A two-electron CdSe quantum dot in a magnetic field

Two electrons move in a continuous plane with ħω₀ = 5 meV of parabolic confinement and a perpendicular field of 1 T. CdSe is modelled by one band with m* = 0.13, dielectric constant 9.5 and |g*| = 0.7, taking 1 hartree = 27211.4 meV and μ_B = 0.057884 meV/T as exact. Is the ground state a singlet or a triplet?

Bounds on ε, on energies and on the fields at which levels change order are rounded outwards (lower ones down, upper ones up). Percentages come from the printed bounds.

In meV, ½ħω_c = 0.057884 × 1/0.13 = 0.445262, ħω = √(5² + 0.445262²) = 5.01979, and the effective hartree is 27211.4 × 0.13/9.5² = 39.1965. So the relative motion is p² + r²/4 + λ/r with λ = √(39.1965/5.01979) = 2.79435. If λ/r raises its lowest level of angular momentum m by ε, the energy is 5.01979(2 + m + ε) − 0.445262m, less 0.7 × 0.057884 × 1 = 0.040519 for the triplets of odd m. Only m ≥ 0 can win.

In the free state, Bazley gives ε ≥ min(λ/⟨r⟩, 2), and first order ε ≤ λ⟨r⟩/(2m + 1). The tangent 1/r ≥ 3/2a − r²/2a³ leaves an oscillator.
m | ⟨r⟩ | Bazley | a | tangent | first order
0 | √(π/2) | 2.000 | 2 | 2.0958 + 1(√0.3014 − 1), so 1.644 | 3.503
1 | (3/2)√(π/2) | 1.486 | 2.3 | 1.8224 + 2(√0.5407 − 1), so 1.293 | 1.752
2 | (15/8)√(π/2) | 1.189 | 2.7 | 1.5524 + 3(√0.7161 − 1), so 1.091 | 1.314

Now let f be that state times n powers of r. Rayleigh–Ritz gives upper bounds, and the inner projection λ/r ≥ λ|g⟩⟨g|r|g⟩⁻¹⟨g|, on the functions g = (free Hamiltonian − energy)f, gives lower ones.
m | at λ = 0 | simple bounds | n = 8
0 | 10.040 | [20.079, 27.624] | [21.09316, 21.09317]
1 | 14.574 | [22.032, 23.369] | [22.33274, 22.33275]
2 | 19.189 | [25.157, 25.785] | [25.39045, 25.39046]
The tangent at a = 3 puts m = 3 above 28.537 even with the Zeeman term, and rises by about 4.0 for each further m. So the ground state is the m = 0 singlet, with the m = 1 triplet 1.23957 to 1.23959 meV higher. Of the listed m, the simple bounds would leave m = 0 and 1 open.

The first five m have these energies at other fields, where a higher m may lie lower.
B (T) | ħω | λ | m = 0 | m = 1 | m = 2 | m = 3 | m = 4
0 | √(25 + 0²) = 5.000 | 2.800 | [21.025, 21.026] | [22.742, 22.743] | [26.188, 26.189] | [30.280, 30.281] | [34.674, 34.675]
0.25 | √(25 + 0.1113²) = 5.001 | 2.800 | [21.030, 21.031] | [22.625, 22.626] | [25.972, 25.973] | [29.943, 29.944] | [34.237, 34.238]
0.5 | √(25 + 0.2226²) = 5.005 | 2.798 | [21.042, 21.043] | [22.518, 22.519] | [25.766, 25.767] | [29.620, 29.621] | [33.816, 33.817]
1.5 | √(25 + 0.6679²) = 5.044 | 2.788 | [21.176, 21.177] | [22.184, 22.185] | [25.059, 25.060] | [28.462, 28.463] | [32.290, 32.291]
2 | √(25 + 0.8905²) = 5.079 | 2.778 | [21.293, 21.294] | [22.073, 22.074] | [24.773, 24.774] | [27.964, 27.965] | [31.622, 31.623]
3 | √(25 + 1.336²) = 5.175 | 2.752 | [21.621, 21.622] | [21.959, 21.960] | [24.332, 24.333] | [27.123, 27.124] | [30.467, 30.468]

These selected pairs of levels provably change order:
m | n | between (T) | width/upper end | time
0 and 1 | 2 | 3.20 and 5.47 | 41% | 0.40 s
0 and 1 | 3 | 3.7931 and 3.7946 | 0.040% | 0.26 s
0 and 1 | 4 | 3.79373 and 3.79376 | 0.00079% | 0.24 s
1 and 3 | 8 | 14.82364 and 14.82365 | 6.7×10⁻⁵% | 0.26 s
1 and 2 | 8 | 16.16700 and 16.16701 | 6.2×10⁻⁵% | 0.26 s